Eight s and d bosons between the U(5) and SU(3) limits: the lowest L = 0 level

In the interacting boson model of a nucleus, eight bosons occupy one s and five d states. With n_d the number of d bosons, d̃_m = (−1)^m d_(−m) and T_k = [d† × d̃] coupled to rank k,
H = 65 n_d − Q·Q + 2 T₃·T₃, Q = d†s + s†d̃ − (√7/2) T₂,
in units of the quadrupole strength. Bound E, the lowest energy with angular momentum L = 0.

After allowing for any numerical error, bounds are rounded outwards (lower ones down, upper ones up), and gaps come from the printed numbers. In the pair matrices, diagonal elements are rounded down, and the others away from zero.

Q is a generator of SU(3), and Q·Q = C/2 − 3L(L + 1)/8, with the Casimir C = λ² + μ² + λμ + 3λ + 3μ. Also T₃·T₃ = τ(τ + 3)/2 − L(L + 1)/10, with τ the d bosons' seniority. So at L = 0, H = f − 0.5 C, with f = 65 n_d + τ(τ + 3), and E is at least the sum of the parts' minima. This L allows τ = 0, 3, 6 with n_d = τ, τ + 2, …, and f is least at n_d = 0, τ = 0. With C ≤ 16·19 (at λ = 16, μ = 0), E ≥ 0 − 152 ≥ −152.00.

H is also a sum over 28 pairs, once one-body terms are shared among 7 partners. On the pair states (s², d²) of spin 0, (sd, d²) of spin 2 and d² of spin 4, the pair Hamiltonian, rounded so that its lowest eigenvalues can only fall, is [−1.4286, −4.4722; −4.4722, 9.4857], [6.5785, 3.7417; 3.7417, 22.5357] and 17.9857, with lowest eigenvalues ≥ −3.0271, 5.7447 and 17.9857. So E ≥ 28·(−3.0271) ≥ −84.76. Fixing ⟨L·L⟩ = 0 gives −57.12. That optimum is no state, since its unrounded moments give ⟨T₃·T₃⟩ ≈ −0.89.

Squares of one-body operators can't be negative, so they can be subtracted from H first, as can any multiple of L·L, which vanishes in this sector. The best choice, rounded, is O₁†·O₁ + 1.827 L·L, with O₁ = −0.31 d†s + 2.34 s†d̃ + 0.44 (√7/2) T₂. The pair matrices become [−1.5659, −1.2281; −1.2281, 25.9388], [−1.4584, 2.0707; 2.0707, 28.8496] and −1.6172, with lowest eigenvalues ≥ −1.6207, −1.5993 and −1.6172. So E ≥ 28·(−1.6207) ≥ −45.38. Unrounded, the bound is −45.37. Reoptimized, it falls to −50.07 without the squares of rank 2, while any other one kind can be left out to these digits.

The lowest L = 0 states of the three symmetry limits, and diagonalization (105 states), give upper bounds. The relaxations' moments are uncertified.
source | bound on E | ⟨n_d⟩ | ⟨n_d²⟩ | ⟨Q·Q⟩ | ⟨T₃·T₃⟩
U(5) vibrator | ≤ −39.99 | 0 | 0 | 40.00 | 0
O(6) γ-soft rotor | ≤ 92.42 | 3.11 | 12.06 | 109.81 | 0.00
SU(3) rotor | ≤ 180.75 | 4.98 | 26.80 | 152.00 | 4.59
diagonalization | ≤ −45.31 | 0.10 | 0.21 | 51.95 | 0.01
with squares (40 ms) | ≥ −45.37 | 0.10 | 0.22 | 52.20 | 0.01
pairs and L·L (20 ms) | ≥ −57.12 | 0.30 | 2.37 | 74.58 | −0.89
So −45.37 ≤ E ≤ −45.31, with the lower bound from the unrounded squares, which aren't printed. Relative to the quadrupole energy 51.95, the gaps are 205% for the separate Casimirs, 23% for pairs with ⟨L·L⟩ fixed and 0.12% with squares.

Two lower bounds and the upper bound, for even L up to 8:
L | Casimirs | with squares | E ≤
0 | −152.00 | −45.37 | −45.31
2 | −81.95 | −34.27 | 8.56
4 | −8.50 | −8.20 | 65.97
6 | 68.35 | 33.68 | 127.66
8 | 148.60 | 92.86 | 193.87
E(2) − E(0) lies between 11.04 and 53.93, and the ratio [E(4) − E(0)]/[E(2) − E(0)] between 0.68 and 10.08.